⁴⁶Ca in the f7/2–p3/2–p1/2–f5/2 shell model with a surface delta force, spin 2

⁴⁶Ca is modelled as six neutrons outside an inert ⁴⁰Ca core, in the finite basis of the orbits 0f7/2, 1p3/2, 1p1/2 and 0f5/2 at ε = 0, 2.1, 4 and 6.5 MeV. They interact only through the surface delta force −4πA δ(Ω₁₂), with all radial integrals set to 1 and A = 0.5 MeV. Bound E, the lowest of the 512 levels with spin I = 2.

Bounds are rounded outwards (lower ones down, upper ones up). Gaps come from the printed numbers, and each set of other percentages is rounded to sum to 100%, counting any unlisted rest.

Some diagonal elements of the interaction V, in MeV:
f7/2–f7/2, J = 0, 2, 4, 6: −2.00, −0.48, −0.23, −0.12
f7/2–p3/2, J = 2…5: −1.03, 0, −0.32, 0
f7/2–p1/2, J = 3, 4: 0, −0.44
p3/2–p3/2, J = 0, 2: −1.00, −0.20
p3/2–p1/2, J = 1, 2: 0, −0.40
p1/2–p1/2, J = 0: −0.50
Between J = 0 pairs in f7/2, p3/2, p1/2, f5/2, V ≈ [−2.00, −1.41, −1.00, −1.73; −1.41, −1.00, −0.71, −1.22; −1.00, −0.71, −0.50, −0.87; −1.73, −1.22, −0.87, −1.50].

Average over all determinants of (f7/2)⁶. Pair counts times means of the unrounded V are 15·(−0.286) for f7/2–f7/2. With Σε = 0, this centroid, taken without regard to spin, is −4.29.

H is the sum over 15 pairs of V + (ε₁ + ε₂)/5, whose lowest eigenvalues are at least −4.109 (J = 0), −2.431 (J = 2), −1.109 (J = 4) and −0.217 (J = 6). So E ≥ 15·(−4.109) ≥ −61.64. By Yang's bound one pair state holds at most 6·16/(2·20) = 12/5 pairs, so filling the multiplets gives E ≥ (12/5)·(−4.109) + 12·(−2.431) + (3/5)·(−1.109) ≥ −39.70.

Minimizing ⟨H⟩ over two-body density matrices that obey necessary conditions gives a lower bound. Coupled to good angular momentum, the matrix has 94 entries, with ⟨I²⟩ = 6 (which fixes the spin only on average). D, Q and G require ⟨O†O⟩ ≥ 0 for O = aa, a†a† and a†a, and T1 and T2 require ⟨O†O + OO†⟩ ≥ 0 for a†a†a† and a†a†a, in blocks labelled by the rank of O. Where a row's optimum clearly violates a block not yet imposed, one is named.
conditions | blocks, largest size | E ≥ | gap | violated eigenvalue | time
D | 7, 8 | −33.82 | 1523% | G(1): −1.1 | 30 ms
DQ | 14, 8 | −33.82 | 1523% | G(1): −1.1 | 60 ms
DG | 15, 13 | −7.94 | 101% | T2(3/2): −0.040 | 90 ms
DQG | 22, 13 | −7.94 | 101% | T2(3/2): −0.040 | 0.1 s
+T1 | 31, 28 | −7.94 | 101% | T2(3/2): −0.039 | 0.3 s
+T2 | 41, 89 | −7.72 | 88% | – | 2 s
From above, diagonalization (3,496 states, 0.3 s) gives −6.11. So −7.72 ≤ E ≤ −6.11 MeV, with the lower bound from the +T2 row, whose own certificate isn't printed. Gaps to that upper bound are shares of 1.82 MeV, the trial state's gain below the centroid.

In the trial state, the DQG certificate's squares make up its gap of 1.83 MeV (G 92%, D 8%). Of its 8 G blocks, these matter most. Listed, from unrounded values, are the lowest eigenvalue at the DQ optimum, the MeV lost if the block is dropped, its squares' value in the trial state, and the main transitions in its leading square.
block | eigenvalue | loss | value | transitions
(3) | −1.13 | 2.1 | 0.67 | 22% p1/2→f7/2, 14% p3/2→f7/2, 13% f5/2→f5/2
(1) | −1.13 | 1.8 | 0.16 | 38% f5/2→f5/2, 32% f5/2→p3/2, 10% p1/2→p1/2
(5) | −0.70 | 0.43 | 0.48 | 37% p3/2→f7/2, 37% f7/2→f7/2, 21% f5/2→f7/2
(2) | −1.07 | 0.16 | 0.28 | 28% f5/2→p3/2, 24% f5/2→f7/2, 12% p1/2→p3/2
(4) | −0.70 | 0.048 | 0.09 | 44% f5/2→f7/2, 33% f5/2→p3/2, 14% p1/2→f7/2

The orbits' occupations (uncertified), and the number of pairs in the fullest J = 0 state:
optimum | f7/2 | p3/2 | p1/2 | f5/2 | pairs
DQ | 3.22 | 1.13 | 0.51 | 1.14 | 8.64
DQG | 5.32 | 0.47 | 0.09 | 0.13 | 1.68
+T1 | 5.32 | 0.47 | 0.09 | 0.13 | 1.69
+T2 | 5.35 | 0.45 | 0.09 | 0.11 | 1.62
diagonalization | 5.36 | 0.49 | 0.07 | 0.08 | 0.68

The lowest level of each of these spins, with the same H, has these two lower bounds and upper bound:
I | DQG | +T2 | E ≤
0 | −8.11 | −7.90 | −7.87
2 | −7.94 | −7.72 | −6.11
4 | −7.50 | −7.07 | −5.45
6 | −6.71 | −5.89 | −5.18
8 | −5.35 | −3.79 | −2.25
10 | −3.03 | −0.33 | 1.08
Above the I = 0 level, I = 2 lies at 0.15 to 1.79, I = 4 lies at 0.80 to 2.45 and I = 6 lies at 1.98 to 2.72 MeV, and I = 8 and 10 lie above it too. A mixture of the I = 0 and 6 trial states has the same ⟨I²⟩ as I = 2 and an energy of at most −7.48, so no further positivity condition could lift that spin's bound above that energy.